Barta bounds for the 3dσ level of NLi⁹⁺ at R = 1.5

An electron in ℝ³ has H = −½Δ − 7/r_A − 3/r_B in atomic units, with A and B fixed 1.5 apart. With ξ = (r_A+r_B)/1.5 and η = (r_B−r_A)/1.5, 3dσ is f(ξ)g(η), where f has no node and g has 2 nodes. We enclose its energy E without any integral.

Bounds are rounded outwards (lower ones down, upper ones up). Gaps come from the printed bounds.

For E = −(8/9)p², 2r_Ar_B(H−E) acts on fg as the sum of
X = −(ξ²−1)∂² − 2ξ∂ + p²(ξ²−1) − 15ξ and Y = −(1−η²)∂² + 2η∂ + p²(1−η²) − 6η.
X's lowest eigenvalue α and Y's third β grow with p and cancel at 3dσ, so α + β ≥ 0 at some p proves E ≥ −(8/9)p². Barta's inequality, applied between the nodes, keeps them within the ranges of Xf/f and Yg/g for trial functions with the right numbers of nodes. These ratios have poles unless Xf and Yg vanish at the nodes.

From below, take p = 2.99, t = (ξ−1)/(ξ+1) in [0,1), and f = (ξ+1)^(1.509) e^(−2.99ξ)h(t). Then Xf/f has the term (5.98×2.509 − 15)ξ ≥ 0.00382, and the rest is −10.5328 − 2.2771t − [t(1−t)²h″ + (1 − 10.942t − 2.018t²)h′]/h. Put h = exp(∫v dt) with v = 0.203. That makes the rest
−10.7358 − 0.0971t + 0.4921t² − 0.0412t³,
whose turning and end values are −10.7358 at t = 0, −10.7406 at 0.10 and −10.3820 at 1. Adding the ξ term's 0.00382, α ≥ −10.737.
Put g = (η+0.303)(η−0.827)exp(∫v dη) with v = ℓ + (η+0.303)(η−0.827)(−0.292 − 0.105η), where ℓ ≈ 0.8678 + 1.0444η has the least degree that makes Yg vanish at −0.303 and 0.827. Then Yg/g = 8.9401 − 6η − 8.9401η² − (1−η²)(2.1092 + 1.8291η + 0.7366η² − 0.7776η³ − 0.2008η⁴ + 0.0498η⁵ + 0.0110η⁶) + 2η(0.9410 + 1.2238η − 0.2370η² − 0.105η³) − (−4.0461 − 5.6237η − 4.9038η² + 1.0580η³ + 0.42η⁴), the last bracket coming from differentiating the factor (η+0.303)(η−0.827). That is
10.8770 − 0.3234η − 0.2162η² + 1.0748η³ + 0.3074η⁴ − 0.8274η⁵ − 0.2119η⁶ + 0.0498η⁷ + 0.0110η⁸,
whose turning and end values are 10.7937 at η = −1, 10.7679 at −0.89, 10.9302 at −0.28, 10.7803 at 0.41, 10.8418 at 0.81 and 10.7411 at 1. So β ≥ 10.741, α + β ≥ 0.004, and E ≥ −(8/9)(2.99)² ≥ −7.947. Here and below, coefficients are shown rounded, but each step and value uses the exact ones.

From above, take p = 2.96, and f = (ξ+1)^(1.533) e^(−2.96ξ)h(t). Then Xf/f has the term (5.92×2.533 − 15)ξ ≤ −0.00464, and the rest is −10.6084 − 2.3501t − [t(1−t)²h″ + (1 − 10.774t − 2.066t²)h′]/h. Put h = exp(∫v dt) with v = 0.183. That makes the rest
−10.7914 − 0.4119t + 0.4451t² − 0.0335t³,
whose turning and end values are −10.7914 at t = 0, −10.8903 at 0.49 and −10.7917 at 1. Adding the ξ term's −0.00464, α ≤ −10.796.
Put g = (η+0.301)(η−0.826)exp(∫v dη) with v = ℓ + (η+0.301)(η−0.826)(−0.313 − 0.117η), where ℓ ≈ 0.8651 + 1.0258η has the least degree that makes Yg vanish at −0.301 and 0.826. Then Yg/g = 8.7616 − 6η − 8.7616η² − (1−η²)(2.1083 + 1.7961η + 0.6611η² − 0.8341η³ − 0.2220η⁴ + 0.0589η⁵ + 0.0137η⁶) + 2η(0.9429 + 1.2192η − 0.2516η² − 0.117η³) − (−4.0621 − 5.6667η − 4.9000η² + 1.1292η³ + 0.468η⁴)
= 10.7153 − 0.2436η + 0.0240η² + 0.9979η³ + 0.1811η⁴ − 0.8930η⁵ − 0.2357η⁶ + 0.0589η⁷ + 0.0137η⁸,
whose turning and end values are 10.7783 at η = −1, 10.7096 at −0.79, 10.7678 at −0.34, 10.6704 at 0.29, 10.7819 at 0.78 and 10.6187 at 1. So β ≤ 10.782, α + β ≤ −0.014, and E ≤ −(8/9)(2.96)² ≤ −7.78.

At p = 2.99, α's floor −10.737 becomes −12.81 without the coefficient 0.203. At p = 2.99, β's floor 10.741 becomes 10.50 with the node −0.303 at −0.353, 10.40 with the node −0.303 at −0.253, 6.52 with the node 0.827 at 0.777, 7.44 with the node 0.827 at 0.877, 10.05 without the coefficient −0.292 and 10.62 without the coefficient −0.105. Without (ξ+1)^(1.509), Xf/f would fall like −9.02ξ and give no bound.

Tuning p, the nodes and the polynomials in the two exponents, of the listed degrees in t and η, gives these bounds on E. It starts from a fit to the finite-difference results below. The slack is how far the floors lie under α and β at the true p.
degrees | lower | upper | gap/(−E) | slack under α, β | time
0, 2 | −9.74 | −7.20 | 32% | 2, 0.4 | 70 ms
0, 3 | −9.49 | −7.56 | 24% | 2, 0.1 | 70 ms
1, 4 | −7.92 | −7.80 | 1.5% | 0.003, 0.02 | 90 ms
1, 5 | −7.897 | −7.860 | 0.47% | 0.003, 0.003 | 90 ms
2, 6 | −7.8941 | −7.8883 | 0.073% | 0.0004, 0.002 | 90 ms
3, 8 | −7.89156 | −7.89121 | 0.0044% | 1×10⁻⁶, 0.0002 | 0.1 s
4, 10 | −7.891411 | −7.891396 | 0.00019% | <10⁻⁶, 8×10⁻⁶ | 0.2 s

Finite differences, uncertified, give E ≈ −7.89140 and α = −β ≈ −10.77, with g vanishing at η ≈ −0.302 and 0.827.